Random isotopes in a harmonic diamond chain: the zero-point energy

Atoms of mass 1 on the infinite diamond chain (each hub A is linked to the next through two B sites, which share a rung) have one displacement x each. An A site (1/3 of all) has 4 side bonds, and a B site has 2 side bonds and 1 rung bond. A bond costs ½K(x_i − x_j)², with K = 2 (side) and 1 (rung). Independently, with probability 1/4, each B atom has its mass multiplied by 1/4.
Bound the quantum ground-state energy per atom, e, with ħ = 1.

Bounds and ranges, including those in percent, are rounded outwards (lower ends down, upper ends up). Gaps and other percentages come from the printed bounds.

Let ξ = 1 or 4 be the factor on a B atom's inverse mass, so that ξ_k = ⟨ξᵏ⟩ = 7/4, 19/4, 67/4, 259/4. With D the force-constant matrix in mass-weighted coordinates, e = ½ tr √D per atom. This is 1.135350 to 1.135403 if every ξ = 1, and 1.844774 to 1.844848 if every ξ = 4. It is jointly concave in the ξ's and, as a trace norm, jointly convex in their square roots. By Jensen's inequality, the uniform crystal with ξ = 7/4 gives e ≤ 1.36162, and that with ξ = 25/16 = ⟨√ξ⟩² gives e ≥ 1.31019. With Φ the force constants, D has the spectrum of D′ = √Φ M⁻¹ √Φ, which is linear in the ξ's. Raising one ξ lowers D′^(−1/2), and with it the slope of e in any other, so e is also concave in the probability. Two pure domains thus give e ≥ 3/4 × 1.135350 + 1/4 × 1.844774 ≥ 1.31270.

At most μ₀ = 1 mode per atom can have ω > 0. The moments μ_k = tr Dᵏ per atom are sums over closed walks on the atoms. Staying has the weight 8/m on A and 5/m on B, and stepping along a bond −K/m. Using one B atom j times brings a factor ξ_j:
μ₁ = 8/3 + (10/3)ξ₁ = 17/2
μ₂ = 64/3 + (32/3)ξ₁ + (50/3)ξ₂ + (2/3)ξ₁² = 2909/24
μ₃ = 512/3 + 128ξ₁ + 80ξ₂ − 16ξ₁² + (250/3)ξ₃ + 10ξ₁ξ₂ = 17637/8
μ₄ = 4096/3 + (4096/3)ξ₁ + (2816/3)ξ₂ + (1600/3)ξ₃ − 192ξ₁ξ₂ + (1250/3)ξ₄ + (200/3)ξ₁ξ₃ + 34ξ₂² = 362009/8

Now 2e sums ω over the modes, and μ_k sums ω²ᵏ. By Hölder's inequality, e ≤ ½√(μ₀μ₁) ≤ 1.4578 and e ≥ ½√(μ₁³/μ₂) ≥ 1.1254. Polynomials that are nonnegative for ω ≥ 0 and have no odd power beyond ω, summed over the modes, do better:
(ω − 2)²(ω − 5)²(ω² + 14ω + 59) = ω⁶ − 68ω⁴ + 2211ω² − 6860ω + 5900 ≥ 0, so 13720e ≤ 5900μ₀ + 2211μ₁ − 68μ₂ + μ₃, or e ≤ 1.3598.
ω(ω − 3)²(ω − 5)²(79ω³ + 1264ω² + 7201ω + 15360) = 79ω⁸ − 5597ω⁶ + 145549ω⁴ − 2066175ω² + 3456000ω ≥ 0, so 6912000e ≥ 2066175μ₁ − 145549μ₂ + 5597μ₃ − 79μ₄, or e ≥ 1.2565.

Such polynomials with n double roots need the moments up to μ_2n, and the best roots are Gauss nodes. The moments are exact, from an expansion in the fluctuations of ξ with the listed number of terms.
n | μ_2n/μ_(2n−1) | terms | e ≥ | e ≤ | gap/upper bound | seconds from n − 1 to n
2 | 20.5 | 60 | 1.266 | 1.355 | 6.6% | 0.002
3 | 22.2 | 146 | 1.289 | 1.330 | 3.1% | 0.002
4 | 22.7 | 346 | 1.2982 | 1.3235 | 1.9% | 0.002
5 | 22.8 | 787 | 1.3044 | 1.3196 | 1.2% | 0.004
6 | 22.9 | 1589 | 1.3066 | 1.3178 | 0.85% | 0.005
8 | 23.1 | 6444 | 1.3098 | 1.3160 | 0.47% | 0.02
10 | 23.2 | 24822 | 1.3111 | 1.3152 | 0.31% | 0.06
12 | 23.3 | 92420 | 1.31189 | 1.31475 | 0.22% | 0.3
14 | 23.4 | 337036 | 1.31240 | 1.31448 | 0.16% | 1
16 | 23.5 | 1215094 | 1.31268 | 1.31429 | 0.12% | 5
The moments haven't caught up with the lower bound from uniform crystals, and 1.31270 ≤ e ≤ 1.31429.

The random mixture lies at most 0.13% above two pure domains. At other probabilities, with n = 15 or the domains for the lower bound:
probability | μ₁ | μ₂ | e ≥ | e ≤ | excess over domains
0.1 | 7 | 11699/150 | 1.20629 (domains) | 1.20743 | at most 0.095%
0.5 | 11 | 1163/6 | 1.49032 | 1.49207 | 0.01% to 0.14%
0.75 | 13.5 | 6413/24 | 1.66749 | 1.66905 | 0.0001% to 0.0979%
0.9 | 15 | 46739/150 | 1.77383 (domains) | 1.77489 | at most 0.060%